Squares of spin sums for a Heisenberg magnet on a graph of seven sites and twelve bonds

Site i has spin sᵢ and spin vector Sᵢ (ħ = 1). Enclose the lowest eigenvalue E₀ of
  (a) H = 4S₁·S₂ + 2S₁·S₃ + 4S₂·S₃ + 4S₂·S₄ + 3S₂·S₅ + 4S₂·S₆ + 3S₃·S₅ + 3S₃·S₆ + 4S₃·S₇ + 2S₄·S₆ + 3S₅·S₆ + 4S₆·S₇, with all spins 5/2
  (b) H = S₁·S₂ + S₁·S₃ + S₂·S₃ + S₂·S₄ + S₂·S₅ + S₂·S₆ + S₃·S₅ + S₃·S₆ + S₃·S₇ + S₄·S₆ + S₅·S₆ + S₆·S₇, with spin 1 on sites 1, 4, 5 and 7; 7/2 on sites 2, 3 and 6

Bounds are rounded outwards (lower ones down, upper ones up). Percentages come from the rounded numbers as printed, and those for product states are rounded up.

(a) Each Sᵢ² is a number, so any diagonal may be added to the matrix of couplings. The diagonal (3, 11, 5, 4, 6, 6, 8) makes it positive semidefinite:
  2H + 3S₁² + 11S₂² + 5S₃² + 4S₄² + 6S₅² + 6S₆² + 8S₇² = (2S₂ + 2S₄ + S₆)² + 2(S₃ + S₆ + 2S₇)² + (1/3)(3S₁ + 4S₂ + 2S₃)² + (3/2)(S₂ + S₃ + 2S₅ + S₆)² + (1/6)(S₂ − S₃ + 3S₆)².
So E₀ ≥ −[3·(35/4) + 11·(35/4) + 5·(35/4) + 4·(35/4) + 6·(35/4) + 6·(35/4) + 8·(35/4)]/2 = −1505/8 = −188.125. Not every square can vanish:
  (2S₂ + 2S₄ + S₆)² ≥ 11/4. With A = S₂ + S₄ and B = S₆ it equals 2(A + B)² + 2A² − B², which is least when A + B, A and B have the spins 3/2, 1 and 5/2.
  (S₃ + S₆ + 2S₇)² ≥ 5. With A = S₃ + S₆ and B = S₇ it equals 2(A + B)² − A² + 2B², which is least when the spins are 3/2, 4 and 5/2.
  (S₂ + S₃ + 2S₅ + S₆)² ≥ 19/4. With A = S₂ + S₃ + S₆ and B = S₅ it equals 2(A + B)² − A² + 2B², which is least when the spins are 2, 9/2 and 5/2.
This adds [11/4 + 2·5 + (3/2)·(19/4)]/2, and E₀ ≥ −2851/16 = −178.1875.

For an upper bound, take coherent spins in a plane, with sites 1 to 7 at 0°, 210°, 90°, 0°, 300°, 90°, 270°. Each bond gives its coupling times sᵢsⱼ times a cosine. Leaving out any zeros, ⟨H⟩ = 25·(−√3/2) + 25·(−1/2) + 25·(−√3/2) + 25·(−1/2) + (75/4)·(−√3/2) + 75/4 + 25·(−1) + (75/4)·(−√3/2) + 25·(−1) = −225/4 − 175√3/4 ≤ −132.0272. For classical vectors of lengths sᵢ the same identity gives H ≥ −1075/8, so no product state is more than 1.8% deeper.

To do better, take the state with
  S₁ + S₄ (spin 5) and S₂ coupled to spin 5/2 up, with scalar product −15 and ⟨S₁ᶻ⟩ = ⟨S₄ᶻ⟩ = 15/7, ⟨S₂ᶻ⟩ = −25/14
  S₅ + S₇ (spin 5) and S₃ + S₆ (spin 5) coupled to spin 0, with scalar product −30
In a group of sites at its largest spin p, Sᵢ acts as sᵢ/p times the group's spin, and an inner bond gives sᵢsⱼ. The moments follow from a rule: if spins p and q are coupled to total spin S with Sᶻ = S, the first has the mean z component [S(S+1) + p(p+1) − q(q+1)]/(2S + 2). A bond between separate factors of the state gives ⟨Sᵢᶻ⟩⟨Sⱼᶻ⟩. This gives ⟨H⟩ = 4·(−15/2) + 4·(−15/2) + 3·(−15/2) + 3·(25/4) + 4·(−15/2) + 3·(−15/2) + 4·(−15/2) = −585/4 = −146.25.

Hence −178.1875 ≤ E₀ ≤ −146.25, a gap of 22% of the trial energy's depth below the spectrum's mean (at 0).

(b) The diagonal (3, 4/3, 4/3, 3, 5/3, 4/3, 3) makes the couplings positive semidefinite:
  2H + 3S₁² + (4/3)S₂² + (4/3)S₃² + 3S₄² + (5/3)S₅² + (4/3)S₆² + 3S₇² = (1/3)(3S₁ + S₂ + S₃)² + (1/3)(S₂ + 3S₄ + S₆)² + (1/3)(S₃ + S₆ + 3S₇)² + (1/6)(2S₂ + 2S₃ + 3S₅ + 2S₆)² + (1/6)S₅².
So E₀ ≥ −[3·2 + (4/3)·(63/4) + (4/3)·(63/4) + 3·2 + (5/3)·2 + (4/3)·(63/4) + 3·2]/2 = −253/6 ≥ −42.1667. Also
  (3S₁ + S₂ + S₃)² ≥ 6. With A = S₁ and B = S₂ + S₃ it equals 3(A + B)² + 6A² − 2B², which is least when the spins are 1, 1 and 2.
  (S₂ + 3S₄ + S₆)² ≥ 6. With A = S₂ + S₆ and B = S₄ it equals 3(A + B)² − 2A² + 6B², which is least when the spins are 1, 2 and 1.
  (S₃ + S₆ + 3S₇)² ≥ 6. With A = S₃ + S₆ and B = S₇ it equals 3(A + B)² − 2A² + 6B², which is least when the spins are 1, 2 and 1.
  (2S₂ + 2S₃ + 3S₅ + 2S₆)² ≥ 3. With A = S₂ + S₃ + S₆ and B = S₅ it equals 6(A + B)² − 2A² + 3B², which is least when the spins are 1/2, 3/2 and 1.
  S₅² ≥ 2, as its spin is at least 1.
This adds [(1/3)·6 + (1/3)·6 + (1/3)·6 + (1/6)·3 + (1/6)·2]/2, and E₀ ≥ −155/4 = −38.75.

For an upper bound, take coherent spins in a plane, with sites 1 to 7 at 0°, 240°, 120°, 120°, 120°, 0°, 240°. Then ⟨H⟩ = (7/2)·(−1/2) + (7/2)·(−1/2) + (49/4)·(−1/2) + (7/2)·(−1/2) + (7/2)·(−1/2) + (49/4)·(−1/2) + 7/2 + (49/4)·(−1/2) + (7/2)·(−1/2) + (7/2)·(−1/2) + (7/2)·(−1/2) + (7/2)·(−1/2) = −231/8 = −28.875. For classical vectors the same identity gives H ≥ −179/6, so no product state is more than 3.4% deeper.

To do better, take the state with
  S₃ and S₂ + S₇ (spin 9/2) coupled to spin 1 down, with scalar product −77/4 and ⟨S₂ᶻ⟩ = −77/36, ⟨S₃ᶻ⟩ = 7/4, ⟨S₇ᶻ⟩ = −11/18
  S₄ + S₅ (spin 2) and S₆ coupled to spin 3/2 up, with scalar product −9 and ⟨S₄ᶻ⟩ = ⟨S₅ᶻ⟩ = −3/5, ⟨S₆ᶻ⟩ = 27/10
  S₁ᶻ = 1
This gives ⟨H⟩ = −77/36 + 7/4 − 539/36 + (−77/36)·(−3/5) + (−77/36)·(−3/5) + (−77/36)·(27/10) + (7/4)·(−3/5) + (7/4)·(27/10) − 77/18 − 9/2 − 9/2 + (27/10)·(−11/18) = −1342/45 ≤ −29.8222.

Hence −38.75 ≤ E₀ ≤ −29.8222, a gap of 30% of the trial energy's depth below the spectrum's mean (at 0).